Bounds on the magnetization curve of the spin-1/2 Heisenberg antiferromagnet on the square-kagome lattice, J = (1, 1/4)

Spins 1/2 sit on the infinite square-kagome lattice (corner-sharing triangles around squares and octagons). Its 2D cell has six sites (A1, A2, B1 to B4), and B2(0,1) is B2 shifted by (0,1) cells. Each cell's twelve bonds form two symmetry classes:
class 1, J₁ = 1: A1–B1, A1–B2(0,1), A1–B3, A1–B4(0,1), A2–B1(−1,0), A2–B2(−1,0), A2–B3, A2–B4 (making a connected net)
class 2, J₂ = 1/4: B1–B2, B1–B3, B2–B4, B3–B4 (making squares)
H = Σ J Sᵢ·Sⱼ − h Σ Sᶻᵢ counts each bond once, with ħ = 1. Bound the ground-state energy per site e at every h ≥ 0, and the field h* at which all spins become polarized.

Decimal bounds and ranges are rounded outwards (lower ends down, upper ends up). Gaps and the trial energy's size come from the rounded bounds.

Let c₁, c₂ be the mean of ⟨S·S⟩ over each class, and m that of ⟨Sᶻ⟩, which by site letter is m = (1/3)m(A) + (2/3)m(B). Then e = (4/3)c₁ + (1/6)c₂ − hm. A piece with total spin T has Tᶻ ≤ T, so any rising line under its levels, plotted against T, is an operator inequality in Tᶻ. Averaged over the piece's symmetry copies, it holds for these means in any state. S₁, S₂, … are a piece's spins as listed, and a sum of spins shares its letter with its quantum number.

The bond A1–B1 has levels −3/4, 1/4 at T = 0, 1, so c₁ ≥ max[−3/4, m(A) + m(B) − 3/4].
The bond B1–B2 likewise gives c₂ ≥ max[−3/4, 2m(B) − 3/4].
(a) On the triangle {A1, B1, B3}, T = S₁+S₂+S₃ gives S₁·S₂ + S₁·S₃ + S₂·S₃ = (1/2)T(T+1) − 9/8. Its lowest level for each T is −3/4, 3/4 at T = 1/2, 3/2, and Tᶻ averages to m(A) + 2m(B). So
  2c₁ + c₂ ≥ max[−3/4, (3/2)m(A) + 3m(B) − 3/2].
(b) On the four-arm star {A1, B1, B3, B2(0,1), B4(0,1)}, K = S₂+S₃+S₄+S₅ and T = S₁+K give S₁·K = (1/2)T(T+1) − (1/2)K(K+1) − 3/8. Its lowest level for each T is −1, −3/2, 1 at T = 1/2, 3/2, 5/2, and Tᶻ averages to m(A) + 4m(B). So
  4c₁ ≥ max[−3/2, (5/2)m(A) + 10m(B) − 21/4].

Minimizing e under these, with c₁ ≤ 1/4, c₂ ≤ 1/4, |m(A)| ≤ 1/2 and |m(B)| ≤ 1/2, gives a broken line:
h | optimal c₁, c₂ | optimal m(A), m(B) | e ≥
0 to 3/4 | −3/8, 0 | 1/4, 1/8 | −1/2 − (1/6)h
3/4 to 3 | −3/8, 1/4 | 1/12, 7/24 | −11/24 − (2/9)h
above 3 | 1/4, 1/4 | 1/2, 1/2 | 3/8 − (1/2)h
As e is concave in h, and its slope is at least −1/2, only the corners need proof, each by a positive combination of the inequalities:
  h = 0: e = (1/6)(2c₁ + c₂) + c₁ ≥ −1/8 − 3/8 = −1/2
  h = 3/4: e = (1/12)(4c₁ + 2c₂ − 3m(A) − 6m(B)) + c₁ ≥ −1/4 − 3/8 = −5/8
  h = 3: e = (1/2)(−c₂) + (1/3)(4c₁ + 2c₂ − 3m(A) − 6m(B)) ≥ −1/8 − 1 = −9/8

Trial states give upper bounds. In the cone state the spins have azimuth 0° at A1, 0° at A2, 180° at B1, 180° at B2, 180° at B3, 180° at B4 in every cell, and one polar angle θ. So e ≤ −(7/24) sin²θ + (3/8) cos²θ − (1/2)h cos θ, which is least at cos θ = (3/8)h, up to 1.
State 1 has A1 and A2 down and the rest up: c₁ = −1/4, c₂ = 1/4 and m = 1/6, so e ≤ −7/24 − (1/6)h.
State 2 has all spins up: c₁ = 1/4, c₂ = 1/4 and m = 1/2, so e ≤ 3/8 − (1/2)h.

The pieces are added one at a time below. Gaps are relative to 0.291, the size of the trial energy at h = 0. The last column is what the inequalities allow once e is at most the trial energy, before that is rounded.
h | e ≥ from bonds | with (a) | with (b) | e ≤ | gap | m over its saturated value
0 | −1.125 | −0.625 | −0.500 | −0.291 (state 1) | 72% | ≤ 0.56
0.5 | −1.125 | −0.709 | −0.584 | −0.375 (state 1) | 72% | ≤ 0.60
1 | −1.125 | −0.792 | −0.681 | −0.458 (state 1) | 77% | ≤ 0.67
1.5 | −1.209 | −0.875 | −0.792 | −0.541 (state 1) | 86% | 0.05 to 0.78
2 | −1.292 | −0.959 | −0.903 | −0.666 (cone) | 81% | 0.16 to 0.92
2.5 | −1.375 | −1.042 | −1.014 | −0.877 (cone) | 47% | 0.30 to 0.99

Above h = 3 the lower bound equals the polarized state's energy, so h* ≤ 3. The cone is lower than that state up to h = 8/3. Small tilts εu, with u = 2, 2, −1, −1, −1, −1 on A1, A2, B1, B2, B3, B4, do better. As Σ(uᵢ − uⱼ)² is 72 and 0 by class, they change a cell's energy by ε²/2 times hΣSᵢuᵢ² − ΣJSᵢSⱼ(uᵢ − uⱼ)² = 6h − 18, which is negative for h < 3. So h* = 3 exactly.